Certified bond orders and charges of maleic anhydride in the extended Hubbard model

The molecule is C₄H₂O₃, with the SMILES O=C1C=CC(=O)O1. Its seven heavy atoms, numbered in that order, have one π orbital each, and the seven bonds are 1–2–3–4–5–6, 2–7 and 5–7. The Hamiltonian is H = −t Σ hᵢⱼ + Σ εᵢnᵢ + U Σ nᵢ↑nᵢ↓ + V Σ (nᵢ − zᵢ)(nⱼ − zⱼ), where hᵢⱼ = Σσ (c†ᵢσ cⱼσ + h.c.) hops along a bond. Here t = 1, U = 3 and V = 0.5 on the bonds, so energies are in units of t. The site energy εᵢ is −1 on oxygens 1 and 6, −3.5 on oxygen 7, and 0 elsewhere. The core charge zᵢ is 2 on atom 7, and 1 elsewhere.

Consider the lowest state of this finite lattice model with eight π electrons and total spin S = Sᶻ = 0, or the equal mixture if there are several. We bound its expectation values of 11 local operators X, such as h₁₂, n₇, n₂↑n₂↓ and S₃·S₄. A bond's order is ⟨hᵢⱼ⟩/2.

Bounds are rounded outwards (lower ones down, upper ones up, after a tiny safety margin that can shift even round values). Ratios and percentages come from the printed numbers.

The Hückel levels are −4.082, −1.732, −1.708, −1, 0, 1.291 and 1.732, so eight free electrons close a shell below a gap of 1.000. Atom by atom, the frontier orbitals are (0.50, 0, −0.50, −0.50, 0, 0.50, 0) at −1 and (0.41, −0.41, −0.41, 0.41, 0.41, −0.41, 0) at 0. A Lanczos vector of spin 0 over 1225 determinants shows that the lowest singlet has ⟨H⟩ ≤ −10.8855, against −10.3019 for the best determinant found, a correlation energy of 0.5836. So that singlet's ⟨X⟩ lies between the least and greatest values over all moments that obey its ceiling on ⟨H⟩, make ⟨A†B⟩ a positive semidefinite matrix, and have ⟨A†Z⟩ = 0 for Z = Σnᵢ − 8 and the total Sᶻ and S⁺. They are also invariant under spin rotations and the symmetry (1↔6, 2↔5, 3↔4). A and B run over 1, cᵢσ, nᵢ, nᵢ↑nᵢ↓, cᵢ↑cᵢ↓ and the spins Sᵢ and the families below, together with adjoints, spin-rotated images and i ↔ j.

level | added | moments | ⟨H⟩ ≥ | room under the ceiling | room/correlation energy | seconds for all X
1 | nᵢ↓cᵢ↑ on the 7 atoms | 122 | −11.5590 | 0.6735 | 115% | 2.4
2 | c†c and cc on all 21 pairs (the D, Q and G conditions); Sᶻᵢcⱼ↑ + S⁻ᵢcⱼ↓ on the 7 bonds | 527 | −10.9532 | 0.0677 | 12% | 29
3 | nᵢcⱼ↑ on the 7 bonds; c†ⱼ↓cᵢ↑cᵢ↓ on the 7 bonds; Sᶻᵢcₖ↑ + S⁻ᵢcₖ↓ on the 9 pairs i, k two bonds apart | 1116 | −10.9113 | 0.0258 | 4.4% | 100
4 | stationarity conditions, ⟨[H, A†B]⟩ = 0, true of any eigenstate, for A and B of the form cᵢ↑ or nᵢ↓cᵢ↑ | 1130 | −10.9110 | 0.0255 | 4.4% | 100

Each end of each interval on ⟨X⟩ has its own verified certificate.

X | free electrons | level 1 | level 2 | level 3 | level 4 | symmetry-averaged trial state
h₁₂ | 1.505 | [0.58, 1.86] | [1.19, 1.63] | [1.310, 1.575] | [1.365, 1.524] | 1.472
h₂₃ | 0.839 | [0.19, 1.63] | [0.57, 1.09] | [0.652, 0.973] | [0.722, 0.905] | 0.794
h₂₇ | 0.569 | [0.05, 1.18] | [0.46, 0.84] | [0.533, 0.763] | [0.615, 0.681] | 0.645
h₃₄ | 1.651 | [0.17, 1.95] | [1.13, 1.69] | [1.265, 1.611] | [1.335, 1.544] | 1.465
h₁₂ − h₂₇ | 0.936 | [−0.35, 1.61] | [0.44, 1.09] | [0.599, 0.994] | [0.699, 0.896] | 0.827
n₂ | 0.652 | [0.57, 1.29] | [0.80, 1.02] | [0.838, 0.974] | [0.890, 0.924] | 0.903
n₇ | 1.881 | [1.33, 2.00] | [1.69, 1.91] | [1.747, 1.879] | [1.798, 1.836] | 1.821
n₂↑n₂↓ | 0.106 | [0.00, 0.39] | [0.077, 0.187] | [0.0961, 0.1644] | [0.1189, 0.1410] | 0.1285
n₇↑n₇↓ | 0.885 | [0.36, 1.00] | [0.69, 0.91] | [0.754, 0.881] | [0.803, 0.840] | 0.826
S₂·S₇ | −0.030 | [−0.48, 0.48] | [−0.091, −0.011] | [−0.0677, −0.0222] | [−0.0557, −0.0293] | −0.0421
S₃·S₄ | −0.256 | [−0.71, 0.71] | [−0.51, −0.27] | [−0.475, −0.329] | [−0.440, −0.360] | −0.408

Level 2 proves that bond 1–2 has a higher order than 2–7 and that the interaction lowers ⟨S₃·S₄⟩. Level 3 proves that atom 2 has a positive π charge. Level 4 proves that the interaction raises ⟨n₂↑n₂↓⟩. Subtracting level 4's intervals of h₁₂ and h₂₇ would give [0.684, 0.909], 1.14 times as wide as bounding the difference itself. Stationarity narrows the intervals by 40% for h₃₄ up to 75% for n₂.

A worse trial state raises the ceiling. At level 3 the interval for h₂₇ then grows like this:

ceiling raised by | room | interval | width/√room
0 | 0.0258 | [0.533, 0.763] | 1.4
0.03 | 0.0558 | [0.477, 0.813] | 1.4
0.08 | 0.1058 | [0.409, 0.871] | 1.4
0.4 | 0.4258 | [0.149, 1.068] | 1.4

From the first row to the third, the width goes as the room to the power 0.49, near the ½ expected if the least energy at fixed ⟨X⟩ is quadratic in ⟨X⟩.